Bose–Hubbard model on the plane of coupled ladders at filling 3/2

Each site of the infinite plane of coupled ladders (a square lattice whose horizontal bonds are, column by column, rungs and links) holds any number of bosons, n = b†b. A site has 2 leg bonds, 1 rung bond and 1 link bond.
H = −Σ_leg K_ij − 2 Σ_rung K_ij − ½ Σ_link K_ij + Σ u_i, with K_ij = b_i†b_j + h.c. and u = 4n(n − 1).
Bound e, the lowest energy per site at mean density ⟨n⟩ = 3/2.

Bounds and percentage ranges are rounded outwards (lower ends down, upper ends up). Gaps and other percentages come from the printed numbers.

Anderson's bound writes H as a sum of overlapping cluster Hamiltonians h, each at least its lowest level. A chemical potential handles the density: replacing u by v = u − 3n shifts e by −4.5. Each h conserves N = Σ n, so small N can be diagonalized (levels at or near the minimum are rounded down, to certified floors). For the tail of large N, h is bounded by a sum of one-site floors, since ±K_ij ≤ n_i + n_j.
A leg bond has h = −K₁₂ + (2/9)(v₁ + v₂). On |2, 1⟩, |3, 0⟩ (symmetrized) it is [−20/9, −√3; −√3, 10/3]. For N = 0…4 the lowest levels are 0, −1.667, −2.633, −2.718, −1.955. For whole n the floor is (8/9)n² − (23/9)n ≥ 2n − 17/3 on each end, so h ≥ 2N − 34/3, which is at least −1.3334 from N = 5 on.
A rung bond has 2 times the h of a leg bond.
A link bond has 1/2 times the h of a leg bond.
So e ≥ 4.5 − 2.718 + 1/2 × (−5.436) + 1/2 × (−1.359) ≥ −1.616.

For the star of bonds around a site, let h be 0.59u − 3.09n at the centre, plus the mean of 0.18u − 0.78n − K over its 2 leg neighbours, plus 0.19u − 0.81n − K for its rung neighbour, plus 0.04u − 0.16n − 0.25K for its link neighbour. For N = 0…11 the lowest levels are 0, −3.619, −5.27, −6.319, −7.068, −7.581, −7.908, −8.075, −8.0826, −7.937, −7.639, −7.189, and none is below −6.588 from there to N = 14. For whole n the floor is 2.36n² − 7.7n ≥ n − 7.96 on the centre, 0.36n² − 1.25n ≥ n − 3.51 on each of 2 tips, 0.76n² − 2.57n ≥ n − 4.1 on one tip and 0.16n² − 0.57n ≥ n − 3.85 on one tip, so h ≥ N − 22.93, which is at least −7.93 from N = 15 on. The stars add up to H with u replaced by u − 4.84n, so e ≥ 7.26 − 8.0826 ≥ −0.823.

Trial states bound e from above. The best Gutzwiller product of one-site states that was found has probabilities P(0), P(1), … ≈ 0.064, 0.459, 0.396, 0.076, 0.005, <0.001, … with |⟨b⟩| = 1.12. From its unrounded amplitudes, on-site energy 5.2398 and hopping −5.5946 give e ≤ −0.354. Products of clusters of 2 sites, holding all the rung bonds, give −0.460. Those of 4 sites, holding 1/2 of the leg bonds and all the rung bonds, give −0.500.

In the table, a cluster's bonds first have equal weights within a class, each with its share of its ends. Then each u, n and bond gets its own weight. The chemical potential is optimized for every entry. Sectors up to the listed N are certified one by one, on symmetric states, which hold the lowest level by Perron–Frobenius. Gaps from the reweighted bounds to −0.500 are relative to T = 5.65, the size of the hopping energy in the cluster product.
clusters | sites | N ≤ | states in the largest sector | e ≥ (equal) | e ≥ (reweighted) | gap | seconds
bonds | 2, 2, 2 | 24 | 13 | −1.616 | −1.616 | 20% | 0.3
4-rings | 4, 4 | 10 | 76 | −1.008 | −0.980 | 8.5% | 0.2
stars | 5 | 16 | 2685 | −0.830 | −0.819 | 5.6% | 2
two 4-rings on one bond | 6, 6, 6 | 18 | 16852 | −0.854 | −0.786 | 5.1% | 15

Once averaged over the lattice's symmetries, a state has the same ⟨n⟩, ⟨u⟩ and ⟨K⟩ throughout each class, and reweighting exploits that. The optimum of the equally weighted two 4-rings on one bond has these uncertified averages (leaving out a cluster whose bonds' best weights are nearly 0, where any missing share lies):
part | averages | its best share of the class's u or K
α: 4 sites of degree 2 | ⟨n⟩ = 1.50, ⟨u⟩ = 4.96 | 0.16
β: 2 sites of degree 3 | ⟨n⟩ = 1.49, ⟨u⟩ = 4.96 | 0.34
4 leg bonds α–β | ⟨K⟩ = 2.45 | 0.61
2 rung bonds α–α | ⟨K⟩ = 2.70 | 0.12
1 rung bond β–β | ⟨K⟩ = 2.63 | 0.39
γ: 2 sites of degree 3 | ⟨n⟩ = 1.50, ⟨u⟩ = 5.01 | 0.32
δ: 2 sites of degree 2 | ⟨n⟩ = 1.50, ⟨u⟩ = 4.84 | 0.03
ε: 2 sites of degree 2 | ⟨n⟩ = 1.51, ⟨u⟩ = 5.00 | 0.14
1 leg bond γ–γ | ⟨K⟩ = 2.48 | 0.29
2 link bonds γ–δ | ⟨K⟩ = 2.36 | 0.99
2 rung bonds γ–ε | ⟨K⟩ = 2.68 | 0.49
1 leg bond δ–δ | ⟨K⟩ = 2.67 | <0.01
1 leg bond ε–ε | ⟨K⟩ = 2.51 | 0.09
After reweighting, ⟨u⟩ = 5.02 on sites, ⟨K⟩ = 2.55 to 2.61 on leg bonds, ⟨K⟩ = 2.62 on rung bonds and ⟨K⟩ = 2.56 on link bonds. Leaving the weights of n, of u or of the bonds unoptimized gives −0.824, −0.842 or −0.852. With all weights free, also making equivalent sites agree on every P(n) up to n = 5 adds nothing visible. Thus −0.786 ≤ e ≤ −0.500, and the Gutzwiller bound is too high by 2.5% to 7.7% of T.

With the hopping scaled by s, using reweighted stars:
s | e ≥ | Gutzwiller e ≤ | its largest |⟨b⟩|
1/4 | 3.095 | 3.268 | 0.89
1/2 | 1.928 | 2.233 | 1.01
3/4 | 0.603 | 1.000 | 1.08
5/4 | −2.304 | −1.786 | 1.14
3/2 | −3.831 | −3.270 | 1.16
2 | −6.968 | −6.339 | 1.18
As e is concave in s, the true hopping energy at s = 1 is at least (−6.968 + 0.5)/1 = −6.468 and at most (−0.5 − 1.928)/0.5 = −4.856.